XY network of six spins with a uniform cavity mode

With Pauli matrices X, Y, Z, and no cut-off on the quanta, whose energy is the unit,
H = h + a†a + gV(a + a†), g = 0.2,
h = −0.25(X₁X₂ + Y₁Y₂ + X₁X₄ + Y₁Y₄ + X₂X₃ + Y₂Y₃ + X₂X₅ + Y₂Y₅ + X₂X₆ + Y₂Y₆ + X₃X₄ + Y₃Y₄ + X₃X₆ + Y₃Y₆ + X₄X₅ + Y₄Y₅),
V = X₁ + X₂ + X₃ + X₄ + X₅ + X₆.
Enclose the lowest energy E.

Bounds are rounded outwards (lower ones down, upper ones up). Gaps come from the printed numbers.

h has the lowest level −2.497. With |A|² = A†A, dropping |a + gV|² leaves h − 0.04V² ≥ −3.663, where
V² = 6 + 2(X₁X₂ + X₁X₃ + X₁X₄ + X₁X₅ + X₁X₆ + X₂X₃ + X₂X₄ + X₂X₅ + X₂X₆ + X₃X₄ + X₃X₅ + X₃X₆ + X₄X₅ + X₄X₆ + X₅X₆).
The bound ignores the commutators
C = [h, V] = 0.5i(Y₁Z₂ + Z₁Y₂ + Y₁Z₄ + Z₁Y₄ + Y₂Z₃ + Z₂Y₃ + Y₂Z₅ + Z₂Y₅ + Y₂Z₆ + Z₂Y₆ + Y₃Z₄ + Z₃Y₄ + Y₃Z₆ + Z₃Y₆ + Y₄Z₅ + Z₄Y₅),
D = [V, C] = 2(Y₁Y₂ − Z₁Z₂ + Y₁Y₄ − Z₁Z₄ + Y₂Y₃ − Z₂Z₃ + Y₂Y₅ − Z₂Z₅ + Y₂Y₆ − Z₂Z₆ + Y₃Y₄ − Z₃Z₄ + Y₃Y₆ − Z₃Z₆ + Y₄Y₅ − Z₄Z₅),
C†C = 4 + 0.5(X₁X₂ + X₁X₄ + Y₁Y₆ + Z₁Z₆ + X₂X₃ + Y₂Y₃ + Z₂Z₃ + X₂X₅ + X₂X₆ + Y₂Y₆ + Z₂Z₆ + X₃X₄ + X₃X₆ + Y₃Y₆ + Z₃Z₆ + X₄X₅ + Y₄Y₆ + Z₄Z₆ + Y₅Y₆ + Z₅Z₆) + Y₁Y₃ + Z₁Z₃ + Y₁Y₅ + Z₁Z₅ + Y₃Y₅ + Z₃Z₅ + 1.5(Y₂Y₄ + Z₂Z₄) + 0.5(Y₁Y₂Z₃Z₄ + Y₁Z₂Z₃Y₄ + Z₁Y₂Y₃Z₄ + Z₁Z₂Y₃Y₄ + Y₁Z₂Y₃Z₆ + Y₁Z₂Z₃Y₆ + Z₁Y₂Y₃Z₆ + Z₁Y₂Z₃Y₆ + Y₁Y₂Z₄Z₅ + Y₁Z₂Y₄Z₅ + Z₁Y₂Z₄Y₅ + Z₁Z₂Y₄Y₅ + Y₁Y₂Z₄Z₆ + Y₁Z₂Z₄Y₆ + Z₁Y₂Y₄Z₆ + Z₁Z₂Y₄Y₆ + Y₁Y₃Z₄Z₆ + Y₁Z₃Z₄Y₆ + Z₁Y₃Y₄Z₆ + Z₁Z₃Y₄Y₆ + Y₂Y₃Z₄Z₅ + Y₂Z₃Z₄Y₅ + Z₂Y₃Y₄Z₅ + Z₂Z₃Y₄Y₅ + Y₂Y₃Z₄Z₆ + Y₂Z₃Y₄Z₆ + Z₂Y₃Z₄Y₆ + Z₂Z₃Y₄Y₆ + Y₂Y₃Z₅Z₆ + Y₂Z₃Z₅Y₆ + Z₂Y₃Y₅Z₆ + Z₂Z₃Y₅Y₆ + Y₂Y₄Z₅Z₆ + Y₂Z₄Y₅Z₆ + Z₂Y₄Z₅Y₆ + Z₂Z₄Y₅Y₆ + Y₃Y₄Z₅Z₆ + Y₃Z₄Y₅Z₆ + Z₃Y₄Z₅Y₆ + Z₃Z₄Y₅Y₆) + Y₁Z₂Y₃Z₄ + Z₁Y₂Z₃Y₄ + Y₁Z₂Z₄Y₅ + Z₁Y₂Y₄Z₅ + Y₂Z₃Y₄Z₅ + Z₂Y₃Z₄Y₅.

Eigenstates have ⟨[H, Va]⟩ = ⟨(C − V)a − gV²⟩ = 0. Adding cg times this and its adjoint turns the square into |a + g(1 − c)V − gcC|², and leaves h − g²[(1 + c²)V² − c(1 − c)D + c²C†C]. Its lowest level, a lower bound on E for any c, is at least −3.656 at c = 0.03, −3.653 at 0.05, −3.652 at 0.1, −3.661 at 0.15 and −3.680 at 0.2 (near the best of eleven values tried, 30 ms in all). For c = 0.1 the operator is
h − 0.0404V² + 0.0036D − 0.0004C†C.

The adiabatic bound works with the coordinate q = (a + a†)/2 instead. The zero-point energy of an oscillator of frequency κ gives a†a ≥ (1 − κ²)q² − (1 − κ)/2, and what is left can be minimized at each q. The lowest level of h + 0.4qV is concave in q, so it lies above its chords, and its slope is at most 2.4 in size. At q = 0, ±0.2, …, ±1.4 it is at least −2.498, −2.787, −3.206, −3.649, −4.102, −4.562, −5.026, −5.493. With κ = 0.15 the worst piece is −2.242 − 2.32q + 0.9775q² − 0.425, at q ≈ 1.187, so E ≥ −4.044. A finer and wider grid gives −4.044 at κ = 0.15, and a coherent state at q = 1.15 gives E ≤ −3.586.

Ritz gives −3.073 with 1 quantum, −3.364 with 2, −3.568 with 4 and −3.601041 with 8. From below, E ≥ x if every 64×64 pivot Fₙ = h + n − x − (n + 1)g²VFₙ₊₁⁻¹V is positive, where a completed square shows Fₙ ≥ n/2 for large n. With that and Ritz at 20 quanta, E is in [−3.6011307, −3.6011306] (0.1 s). Relative to the shift from h's level (≈ 1.10) the gaps are 5.6% (square), 4.6% (commutator) and 40% (adiabatic).

uncertified means | h | V² | D | C†C
lowest level at c = 0 | −2.36 | 32.69 | 7.61 | 5.14
at c = 0.1 | −2.34 | 33.13 | 7.07 | 5.27
Ritz state, with ⟨a†a⟩ ≈ 1.3 | −2.25 | 34.07 | 5.30 | 7.58

As g varies, with the lower bounds on the left:
g | square | commutator (c) | adiabatic (κ) | E | coherent state
0.05 | −2.557 | −2.555 (0.15) | −2.660 (0.75) | [−2.545, −2.544] | −2.497
0.1 | −2.750 | −2.742 (0.15) | −2.981 (0.5) | [−2.709, −2.708] | −2.637
0.15 | −3.110 | −3.098 (0.1) | −3.432 (0.3) | [−3.047, −3.046] | −3.009
0.2 | −3.663 | −3.652 (0.1) | −4.044 (0.15) | [−3.602, −3.601] | −3.586
0.3 | −5.368 | −5.360 (0.05) | −5.808 (0.1) | [−5.329, −5.328] | −5.324
0.4 | −7.841 | −7.835 (0.03) | −8.304 (0.05) | [−7.816, −7.815] | −7.813